Electron capture from hydrogen (n = 1) into Cr²³⁺ (n = 15)

An electron in ℝ³ has H = −½Δ − 24/r_A − 1/r_B in atomic units, with A and B fixed R apart. In ξ = (r_A+r_B)/R and η = (r_B−r_A)/R, the level 15tσ of CrH²⁴⁺ has axial angular momentum m = 0, no node in ξ and 14 nodes in η, and 16uσ has one more in η (the names are those of the united atom). How close do their energies E come for 25 ≤ R ≤ 35?

Bounds are rounded outwards (lower ones down, upper ones up). Percentages and the tables' bounds on the gap come from the printed numbers.

A's n = 15 parabolic state with n₁ = 0, n₂ = 14 has E ≈ −32/25 − 1/R − 105/(8R²) − 2975/(16R³), and B's n = 1 state with n₂ = 0 has E ≈ −1/2 − 24/R. To order 1/R these uncertified curves meet at 23/(39/50) = 29.5, and with all their terms at 28.6. Their combinations have 14 + 0 = 14 or 15 nodes in η.

With E = −2p²/R², 2r_Ar_B(H−E) is the sum of X = −∂(ξ²−1)∂ + p²(ξ²−1) − 25Rξ on ξ > 1 and Y = −∂(1−η²)∂ + p²(1−η²) − 23Rη on |η| < 1. Both levels use X's lowest eigenvalue α, with Y's 15th or 16th β. Those never coincide, so 15tσ and 16uσ can't cross. As α + β grows with p and vanishes at a level, the level is above a trial energy exactly when α + β > 0 there. On Laguerre and Legendre series, X and Y are diagonal plus a sum of squares. Dropping the squares beyond a cut gives exact floors under α and β, and zeroing the coefficients beyond it gives ceilings.
At R = 28.325 and p = 23.265, 15tσ has α ≤ −678.94 and β ≤ 678.85, so α + β ≤ −0.09, and 16uσ has α ≥ −678.95 and β ≥ 678.96, so α + β ≥ 0.01. In Y, 541.3(1−η²) − 651.5η crests at η = −0.60 with the value 737.3, 58.5 above 15tσ's β ≈ 678.8, so the electron has to tunnel from B to A.

At 28.325, cuts at N Laguerre and L Legendre terms give:
N | L | 15tσ | 16uσ | apart by at least | time
3 | 30 | [−3.32, −1.33] | [−2.68, −1.18] | overlap | 30 ms
3 | 33 | [−2.03, −1.34] | [−1.74, −1.27] | overlap | 40 ms
3 | 36 | [−1.44, −1.34] | [−1.43, −1.32] | overlap | 40 ms
4 | 39 | [−1.3573, −1.3494] | [−1.3498, −1.3469] | overlap | 40 ms
4 | 42 | [−1.35009, −1.34976] | [−1.34941, −1.34908] | 0.00035 | 40 ms
5 | 46 | [−1.349806, −1.349803] | [−1.349125, −1.349121] | 0.000678 | 40 ms

From 25 to 35 the two trade places. The last column has each one's probability (uncertified) of being on B's side of the crest in Y's potential.
R | 15tσ | 16uσ | gap ≤ | on B
25 | [−1.464, −1.463] | [−1.373, −1.372] | 0.092 | >0.99, 0.01
28.25 | [−1.3518, −1.3517] | [−1.3498, −1.3497] | 0.0021 | 0.97, 0.03
28.3 | [−1.35037, −1.35036] | [−1.34945, −1.34944] | 0.00093 | 0.82, 0.18
28.325 | [−1.3498035, −1.3498034] | [−1.3491222, −1.3491221] | 0.000682 | 0.47, 0.53
28.35 | [−1.34950, −1.34949] | [−1.34856, −1.34855] | 0.00095 | 0.15, 0.85
28.4 | [−1.3492, −1.3491] | [−1.3472, −1.3471] | 0.0021 | 0.03, 0.97
35 | [−1.33, −1.32] | [−1.19, −1.18] | 0.15 | <0.01, >0.99

A table says nothing between its rows, but the product RE falls as R grows, by the virial theorem. So on a stretch [x, y] the gap is at least (y × 16uσ's floor at y − x × 15tσ's ceiling at x)/y. For instance,
on [31.9, 35], (31.9×1.33 − 35×1.19)/35 ≥ 0.0222;
on [30.3, 31.9], (30.3×1.34 − 31.9×1.254)/31.9 ≥ 0.0187;
on [29.38, 30.3], (29.38×1.344 − 30.3×1.294)/30.3 ≥ 0.00919;
on [28.3282, 28.336], (28.3282×1.34975 − 28.336×1.3489)/28.336 ≥ 0.000478;
on [28.321, 28.3282], (28.321×1.34987 − 28.3282×1.34907)/28.3282 ≥ 0.000456;
on [28.313, 28.321], (28.313×1.35004 − 28.321×1.3492)/28.321 ≥ 0.000458;
on [26, 27.22], (26×1.426 − 27.22×1.356)/27.22 ≥ 0.00608;
on [25, 26], (25×1.463 − 26×1.365)/26 ≥ 0.0417.
23 stretches prove a gap of at least 0.000400, 39 stretches (2.1 s) prove 0.000630, and 67 stretches (3.3 s) prove 0.000670. So the least gap is in [0.000670, 0.000682], which fixes it to 1.8%; its top end is 0.14% of hydrogen's n = 1 binding energy.

The slopes of the two series differ by 23/R² − 26.3/R³ − 558/R⁴ = 0.0267 at R = 28.3. With that, Landau–Zener theory (no bound) gives even odds of capture in one passage at the radial speed π(0.000682)²/(2 ln 2 × 0.0267) = 3.9×10⁻⁵.